Building the Kantorovich potential of four dipoles on 9 sites of a Lieb lattice

A finite lattice model has four dipoles, at most one per site. The sites are A (1,0), B (3,0), C (1,1), D (3,1), E (0,2), F (1,2), G (2,2), H (3,2), J (1,3):

    A   B
    C   D
  E F G H
    J

The dipolar pair energy 216/r³ is rounded to w = 216, 76, 27, 19, 10, 8, 7, 5 at squared distances r² = 1, 2, 4, 5, 8, 9, 10, 13. The mean occupations are ρ = A 0.5, B 0.3, C 0.4, D 0.4, E 0.5, F 0.3, G 0.9, H 0.5, J 0.2. A plan is a mixture of configurations (lists of occupied sites) with these means, and V is the least mean repulsion of any plan. No quantum state with these occupations has less.

The pair energies are
   B   C   D  E   F   G   H   J
A 27 216  19 19  27  19  10   8
B     19 216  5  10  19  27   5
C         27 76 216  76  19  27
D             7  19  76 216  10
E               216  27   8  76
F                   216  27 216
G                       216  76
H                            19

Given any potential u on the sites, call a configuration's repulsion minus its sum of u its net energy. If c is the lowest of the 126 net energies, averaging gives V ≥ c + Σ u_i ρ_i. Start from the Hartree potential Σ_{j≠i} w_ij ρ_j, rounded: u = A 143, B 145, C 311, D 273, E 153, F 470, G 278, H 317, J 201. The lowest is ABFH, with c = 128 − 143 − 145 − 470 − 317 = −947, so V ≥ −947 + 1015 = 68.

If every lowest configuration has at most k dipoles in a set S, but ρ(S) > k, raising u on S by δ gains δ(ρ(S) − k), until a fuller configuration ties. Each step scans many sets for an S with a large gain. It lists the configurations that are lowest, then one that ties with them soonest and its present net energy.
1. S = G has ρ = 0.9 but gets none from ABFH. ADFG has 1 there, at 376 − 143 − 273 − 470 − 278 = −788, so δ = 159. Now u = (143, 145, 311, 273, 153, 470, 437, 317, 201), c = −947, V ≥ 211.1.
2. S = AEGHJ has ρ = 2.6 but gets 2 from ABFH, ADFG. AFGH has 3 there, at 515 − 143 − 470 − 437 − 317 = −852, so δ = 95. Now u = (238, 145, 311, 273, 248, 470, 532, 412, 296), c = −1137, V ≥ 268.1.
3. S = BCEFG has ρ = 2.4 but gets 2 from ABFH, ADFG, AFGH. CEGH has 3 there, at 422 − 311 − 248 − 532 − 412 = −1081, so δ = 56. Now u = (238, 201, 367, 273, 304, 526, 588, 412, 296), c = −1249, V ≥ 290.5.
4. S = BDGHJ has ρ = 2.3 but gets 2 from ABFH, ADFG, AFGH, CEGH. CDGJ has 3 there, at 292 − 367 − 273 − 588 − 296 = −1232, so δ = 17. Now u = (238, 218, 367, 290, 304, 526, 605, 429, 313), c = −1283, V ≥ 295.6.
5. S = BDGH has ρ = 2.1 but gets 2 from ABFH, ADFG, AFGH, CDGJ, CEGH. BFGH has 3 there, at 515 − 218 − 526 − 605 − 429 = −1263, so δ = 20. Now u = (238, 238, 367, 310, 304, 526, 625, 449, 313), c = −1323, V ≥ 297.6.
6. S = ABDEGHJ has ρ = 3.3 but gets 3 from ABFH, ADFG, AFGH, BFGH, CDGJ, CEGH. AEGH has 4 there, at 299 − 238 − 304 − 625 − 449 = −1317, so δ = 6. Now u = (244, 244, 367, 316, 310, 526, 631, 455, 319), c = −1341, V ≥ 299.4.
7. S = BDE has ρ = 1.2 but gets at most 1 from ABFH, ADFG, AEGH, AFGH, BFGH, CDGJ, CEGH. BEGH has 2 there, at 302 − 244 − 310 − 631 − 455 = −1338, so δ = 3. Now u = (244, 247, 367, 319, 313, 526, 631, 455, 319), c = −1344, V ≥ 300.
8. S = ABCDE has ρ = 2.1 but gets at most 2 from ABFH, ADFG, AEGH, BEGH, BFGH, CDGJ, CEGH. CDEG has 3 there, at 289 − 367 − 319 − 313 − 631 = −1341, so δ = 3. Now u = (247, 250, 370, 322, 316, 526, 631, 455, 319), c = −1350, V ≥ 300.3.
9. S = ABCG has ρ = 2.1 but gets 2 from ABFH, ADFG, AEGH, BEGH, CDEG, CDGJ, CEGH. BCGJ has 3 there, at 222 − 250 − 370 − 631 − 319 = −1348, so δ = 2. Now u = (249, 252, 372, 322, 316, 526, 633, 455, 319), c = −1354, V ≥ 300.5.

The lowest configurations can now be mixed into ρ, and such a plan attains the bound:
probability | configuration | repulsion | sum of u
0.2 | ADFG | 19 + 27 + 19 + 19 + 76 + 216 = 376 | 1730
0.2 | AEGH | 19 + 19 + 10 + 27 + 8 + 216 = 299 | 1653
0.1 | ABFH | 27 + 27 + 10 + 10 + 27 + 27 = 128 | 1482
0.1 | BCGJ | 19 + 19 + 5 + 76 + 27 + 76 = 222 | 1576
0.1 | BEGH | 5 + 19 + 27 + 27 + 8 + 216 = 302 | 1656
0.1 | CDEG | 27 + 76 + 76 + 7 + 76 + 27 = 289 | 1643
0.1 | CDGJ | 27 + 76 + 27 + 76 + 10 + 76 = 292 | 1646
0.1 | CEGH | 76 + 76 + 19 + 27 + 8 + 216 = 422 | 1776
Hence V = 0.2·376 + 0.2·299 + 0.1·128 + 0.1·222 + 0.1·302 + 0.1·289 + 0.1·292 + 0.1·422 = 300.5, which is 206.59 below the mean field, Σ_{i<j} w_ij ρ_i ρ_j = 507.09. Relative to that 206.59, the gap was 113% initially, 16% after step 2, 1.4% after step 5, 0.24% after step 7 and 0.097% after step 8.

Since c doesn't depend on ρ, the same u is a tangent bound for every other density:
charge moved | tangent bound | exact | an optimal plan
0.1 from J to C | 300.5 + 0.1·53 = 305.8 | 307.6 | 0.2 ADFG + 0.2 AEGH + 0.2 CDEG + 0.1 ABFH + 0.1 BCGH + 0.1 BCGJ + 0.1 CEGH
0.2 from B to J | 300.5 + 0.2·67 = 313.9 | 324.3 | 0.2 CDGJ + 0.2 CEGH + 0.1 ABFH + 0.1 ADFG + 0.1 AEGH + 0.1 AEGJ + 0.1 AFGH + 0.1 DEGJ
0.4 from G to B | 300.5 − 0.4·381 = 148.1 | 181.1 | 0.3 ABFH + 0.2 ADEG + 0.2 BCHJ + 0.1 BCEG + 0.1 BDEG + 0.1 CDEG
0.6 from G to C | 300.5 − 0.6·261 = 143.9 | 326.1 | 0.2 ACDJ + 0.2 ACEH + 0.2 BCFH + 0.2 CDEG + 0.1 ACFH + 0.1 BCEG